Closed-walk bounds for the Γ-matrix Kitaev model on a partly diamond-decorated Cairo pentagonal lattice, K = (2, 1, 3)

Spins 3/2, each with five anticommuting Hermitian matrices Γ that square to 1, sit on the infinite Cairo pentagonal lattice with each bond of one kind replaced by a bonded pair of sites, each joined to both its ends. Its 2D cell has ten sites (A1, A2, B1 to B4, C1 to C4), and B3(0,−1) is B3 shifted by (0,−1) cells. Each cell's 18 bonds form three symmetry classes:
class 1, K₁ = 2: A1–B1, A1–B2, A1–B3(0,−1), A1–B4(−1,0), A2–B1, A2–B2(1,0), A2–B3, A2–B4(0,1) (original bonds, making a connected net)
class 2, K₂ = 1: B1–C1, B1–C2, B2–C3, B2–C4, B3–C3, B3–C4, B4–C1, B4–C2 (making squares)
class 3, K₃ = 3: C1–C2, C3–C4 (making dimers)
A site uses a different Γ for each of its bonds in H = Σ K ΓᵢΓⱼ. Bound the ground-state energy per site, e, without assuming a flux sector.

Bounds are rounded outwards (lower ones down, upper ones up). Gaps come from the printed bounds.

Kitaev's mapping turns H into free Majorana fermions with conserved bond signs uᵢⱼ = −uⱼᵢ = ±1. For the best signs, e = −⟨|ε|⟩/2, averaged over the eigenvalues ε of Mᵢⱼ = iKuᵢⱼ. Row sums show |ε| ≤ 8. The moments μₙ = ⟨εⁿ⟩ count closed walks, and odd loops cancel against their reverses. Let w₁, w₂, w₃ be the mean product of iu around these loops, from −1 (π flux) to 1:
w₁: B2–C3–B3–C4, two squares a cell
w₂: A1–B1–A2–B3–C3–B2, eight hexagons a cell
w₃: A1–B1–A2–B2(1,0)–A1(1,0)–B4–A2(0,−1)–B3(0,−1), two octagons a cell
With ΣK² = 16 at A1, 10 at B1 and 11 at C1,
  μ₂ = 58/5
  μ₄ = 1098/5 + (8/5)w₁
  μ₆ = 24718/5 + (348/5)w₁ + (768/5)w₂
  μ₈ = 618162/5 + (12656/5)w₁ + 11264w₂ + (4096/5)w₃

Cauchy–Schwarz gives e ≥ −√μ₂/2 ≥ −1.7030. An even polynomial that touches t = |ε| from above at 2 and 5 uses more:
  5900 + 2211t² − 68t⁴ + t⁶ − 6860t = (t − 2)²(t − 5)²(59 + 14t + t²) ≥ 0.
Averaging gives 6860⟨|ε|⟩ ≤ 107792/5 − (196/5)w₁ + (768/5)w₂, which is at most 108756/5, at w₁ = −1 and w₂ = 1. So e ≥ −27189/17150 > −1.5854.

For a trial sector, take u = 1 along each bond as listed, but −1 on A2–B4(0,1), B1–C2 and B3–C4, repeated in every cell. Then w₁ = −1, w₂ = 0 and w₃ = −1, and this sector has μ₄ = 218 and μ₆ = 4874. Hölder's inequality gives e ≤ −√(μ₂³/μ₄)/2 ≤ −1.3379, and polynomials under |ε| of degree 8, 12, 16 and 60 give −1.4528, −1.4728, −1.4792 and −1.5057. An uncertified band sum is −1.5061.

Any even polynomial above |ε| on [0, 8] bounds e from below once every loop is given its worst flux. A linear program picks one of each degree, and Sturm's theorem checks it. The last two columns describe the uncertified optimum, and like the gap they use the loop relations.
degree | loop types | e ≥ | with loop relations | relative gap to −1.5057 | touches at t | w₁, w₂, w₃
2 | 0 | −1.7030 | −1.7030 | 13% | 3.4 | –
4 | 1 | −1.6531 | −1.6531 | 9.8% | 3.2, 8.0 | −1
6 | 2 | −1.5825 | −1.5774 | 4.8% | 2.3, 5.0 | 1, 1
8 | 3 | −1.5743 | −1.5668 | 4.1% | 2.1, 4.8, 8.0 | 1, 1, 1
10 | 7 | −1.5439 | −1.5346 | 1.9% | 1.3, 3.7, 5.4 | −0.20, 0.40, −0.20
12 | 21 | −1.5408 | −1.5310 | 1.7% | 1.2, 3.6, 5.4, 8.0 | −0.33, 0.33, −0.33
14 | 55 | −1.5320 | −1.5210 | 1.0% | 0.9, 3.2, 4.6, 5.4 | −0.86, 0.07, −0.86
16 | 195 | −1.5310 | −1.5192 | 0.90% | 0.8, 3.1, 4.4, 5.4, 8.0 | −0.84, 0.08, −0.84
Loops of types 1 and 2 merge into one of type 2, whose sign is their product. That relation requires −w₁ + 2w₂ ≤ 1. Without the relations, the optimum at degree 6 has w₁ = −1 and w₂ = 1, which makes the left side 3.

The best lower bound is the table's entry for degree 16 with loop relations, from a separate polynomial that isn't printed. So −1.5192 ≤ e ≤ −1.5057. At degree 16 with the loop relations, w₂ ≤ −0.62 would force e ≥ −1.5056, so over 19% of those hexagons have zero flux. The 0.0135 between the bounds is too wide for this energy argument to fix the sign of w₁, w₂ or w₃.